Saturation field of competing exchange on a partly triangle-decorated CdSO₄ net, J = (1, 0.6, −3)

Spins 1/2 sit on the infinite CdSO₄ net with an extra site joined to both ends of each bond of one kind. Its 3D cell has four sites (A1, A2, B1, B2), and A1(1,0,0) is A1 shifted by (1,0,0) cells. Each cell's eight bonds form three symmetry classes:
class 1, J₁ = 1: A1–A1(1,0,0), A2–A2(0,1,0) (original bonds, making chains)
class 2, J₂ = 0.6: A1–A2, A1–A2(0,0,1) (original bonds, making chains)
class 3, J₃ = −3: A1–B1, A1–B2, A2–B1, A2–B2(0,0,−1) (making chains)
H = Σ J Sᵢ·Sⱼ − h Σ Sᶻᵢ counts each bond once, with ħ = 1. Bound h*, the least h at which the fully polarized state is a ground state.

Bounds are rounded outwards (lower ones down, upper ones up). Gaps come from the printed bounds.

Let p₁, p₂, p₃ average the singlet projector Π = 1/4 − S·S by class, and n average ν = 1/2 − Sᶻ. A cell's energy exceeds the polarized state's by −2p₁ − 1.2 p₂ + 12p₃ + 4hn. Since 0 ≤ Πᵢⱼ ≤ νᵢ + νⱼ, and the antiferromagnetic couplings sum to 3.2 at A1 and 0 at B1, h* ≤ 3.2.

Give a magnon, or one flipped spin, the amplitudes u = 7, 7, 5, 5 on A1, A2, B1, B2, changing sign with each step along the first or second axis. A bond's Π is then (Δu)²/2, and by class Σ(Δu)² is 2 × 14² = 392, 0 and 4 × 2² = 16. So h* ≥ (392 − 3 × 16)/(2 × 148) = 43/37 > 1.162.

A search for compact bound states of two, three or four magnons found none that beats one magnon.

Spread the coefficients of −2p₁ − 1.2 p₂ + 12p₃ + 4hn over a cluster to make an operator W, perhaps with added terms whose weights cancel over equivalent places. If W ≥ 0, then summing its symmetry copies shows that no state lies below the polarized one, so h* ≤ h. Here is one of 9 clusters tried with tuned weights, the best trade-off of bound and simplicity in its size range:
I, a class-3 bond with two of its five neighbours: A1, B1, A2, A1(−1,0,0)
The table has the best h at which a search by Newton's method certified each, to 0.001, with the number of free weights in brackets.
cluster | sites | equal weights | tuned weights | added pair terms | added three-site terms | gap relative to 1.162 | seconds
I | 4 | 2.245 | 1.163 (3) | 1.163 (5) | 1.163 (6) | 0.086% | 0.3

At h = 1.17, number the sites of I from 1 to 4 and share out these weights evenly:
Π, class 1, total −2: −2 over 1–4
Π, class 2, total −1.2: −1.2 over 1–3
Π, class 3, total 12: 6.1 over 1–2; 5.9 over 2–3
ν, A sites, total 2.34: 1.14 over 1; −0.8 over 3; 2 over 4
ν, B sites, total 2.34: 2.34 over 2
With 1 to 4 flipped spins, W's lowest levels are 0.0064, 0.28, 1.3, 4.7. Interval Cholesky factorization proves W ≥ 0.0064 outside the polarized state, where it vanishes, so h* ≤ 1.17. The table's 1.163 comes from a separate certificate at that h, with the weights tuned to seven decimals.

The best upper bound is the table's entry for I with tuned weights, whose certificate isn't printed. So 1.162 ≤ h* ≤ 1.163. The two sides are only 0.001 apart.